Gap of a valence-bond solid of spin 3

An infinite chain repeats the sites A, B, of spins 3, 3. H = Σhᵢ has P(5) + P(6) on AB and P(3) + P(4) + P(5) + P(6) on BA, where P(J) projects two neighbours on total spin J. Bound the bulk gap Δ.

All bounds are rounded outwards (lower ones down, upper ones up). The percentage width comes from the printed bounds, as does the percentage after “at least”, which is rounded down.

The ground state Ω has n = 2, 4 spin-½ singlets on AB, BA, which caps J at 4, 2, and is unique by the AKLT argument. With x = Sᵢ·Sᵢ₊₁:
AB: J = 0, 1, 2, 3, 4, 5, 6 has x = −12, −11, −9, −6, −2, 3, 9, so h = −(x + 12)(x + 11)(x + 9)(x + 6)(x + 2)(5x − 48)/3742200
BA: J = 0, 1, 2, 3, 4, 5, 6 has x = −12, −11, −9, −6, −2, 3, 9, so h = −(x + 12)(x + 11)(x + 9)(5x³ − 56x² + 102x − 72)/340200

Upper bounds. The single mode ΣuᵢSᵢᶻΩ is orthogonal to Ω. Sᵢᶻ raises a bond's total spin J by at most 1, so the bond costs K|uᵢ − uᵢ₊₁|², with K the product of the top J's probability, the mean squared matrix element and the first penalty. Correlations are ⟨SᵢᶻSⱼᶻ⟩ = (Sᵢ+1)(Sⱼ+1)/3 times −n/(n+2) for each bond between.
bond | J: probability | squared element | K | −n/(n+2)
AB | 0: 3/35, 1: 8/35, 2: 72/245, 3: 9/35, 4: 33/245 | 4 → 5: 10/9 | 22/147 | −1/2
BA | 0: 5/21, 1: 10/21, 2: 2/7 | 2 → 3: 2 | 4/7 | −2/3
For uᵢ = (−1)ⁱ a cell has energy 424/147 and squared norm 112/3, so Δ ≤ 53/686. Optimizing a plane wave that alters Ω's matrix-product tensors on 1, 2 sites (22, 160 parameters, 0.1 s) gives Δ ≤ 0.0673, 0.0434 at a phase per cell of 0. On 1 site, waves with Sᶻ = 0, 1, 2 give 0.0673, 0.0673, 0.196.

On three sites the penalized spins of the two bonds overlap by 6j symbols. The lowest sectors of h₁ + h₂ with several states in which both bonds can be penalized:
sites | total spin | bond spins | overlaps | least nonzero level
ABA | 2 | 5 × 3,4,5 | [[√77/21,1/7,1/42]] | (E − 1)²(588E² − 1176E + 473) = 0, E = (42 − √345)/42
ABA | 3 | 5,6 × 3,4,5,6 | [[√77/14,17√11/154,3/28,√143/924], [√91/42,3√13/154,√143/924,1/924]] | (E − 1)²(588E² − 756E + 143)(588E² − 1596E + 983) = 0, E = (27 − 10√3)/42
ABA | 4 | 5,6 × 3,4,5,6 | [[√455/42,13√429/462,23/84,√55/132], [√1001/66,√195/66,√55/132,1/132]] | (E − 1)²(21168E⁴ − 84672E³ + 106824E² − 44304E + 1859) = 0, E = 0.04711
ABA | 5 | 5,6 × 3,4,5,6 | [[0,2√11/11,1/2,√110/66], [√2002/66,3√10/22,√110/66,1/33]] | (E − 1)²(E − 2)(132E² − 264E + 91) = 0, E = (66 − √1353)/66
ABA | 6 | 5,6 × 3,4,5,6 | [[−√14/6,1/√22,2/3,2√33/33], [√462/33,3√6/11,2√33/33,1/11]] | 1
ABA | 7 | 5,6 × 4,5,6 | [[−2√11/11,1/2,√187/22], [2√17/11,√187/22,5/22]] | 1
BAB has the same least levels as ABA.
Over all sectors, listed or not, the nonzero levels are at least 0.0471 on ABA and BAB. As H² ≥ Σ(hᵢ + hᵢ₊₁)² − Σhᵢ², and h² is at most its largest weight times h, H² ≥ γH holds with γ, set by AB, equal to 0.0471 + 0.0471 − 1, which is not positive.

Lower bounds. Let εₘ be the least nonzero level of m consecutive terms with open ends. Terms more than 1 apart commute, so their products are ≥ 0, and ‖h‖ ≤ 1. Squaring the block and adding its translates, as Knabe did, then gives Δ ≥ (mεₘ − 1)/(m − 1), which no length below makes positive. More flexibly, a semidefinite program makes Σᵢⱼhᵢhⱼ/(m − |i − j|) − γΣhᵢ/m + Y⊗1 − 1⊗Y ≥ 0 on the block, where Y acts on the excited states of m − 1 terms, within each total spin. Over all translates Y cancels and only distant products are missing, so H² ≥ γH and Δ ≥ γ.
m | largest matrix | εₘ ≥ | its total spin and sites | unknowns in Y | γ | seconds
2 | 7 | 0.0471 | 4, ABA | 6 | fails (≈ −0.91) | 0.1
3 | 33 | 0.0418 | 2, ABAB | 182 | fails (≈ −0.10) | 0.5
4 | 189 | 0.0445 | 4, ABABA | 5784 | 0.0230 | 54

What mattered at m = 4. Each version of that inequality is limited by a worst block state (uncertified), whose products at distance 0, 1, … add up to about the best γ, in units of its energy. With Y = 0 it has 17, 33, 33, 17% of its energy on successive terms (averaged over degenerate states), whereas Y forces equal shares, on average over where the block starts.
version | % of its energy in the leading parts of h | products by distance | γ
Y = 0 | AB(5): 42, BA(3): 33, BA(4): 15, AB(6): 8, the rest: 2 | 1.000, −1.379, 0.177, 0.006 | none
no products beyond distance 1 | AB(5): 38, BA(3): 30, BA(4): 18, AB(6): 12, the rest: 2 | 1.000, −1.334 | none
full | AB(5): 44, BA(3): 35, BA(4): 12, AB(6): 8, the rest: 1 | 1.0000, −1.1768, 0.1937, 0.0062 | 0.0230

So 0.0230 ≤ Δ ≤ 0.0434, a width of 47% of the upper bound. The bound from the best explicit u above is too high by at least 78%.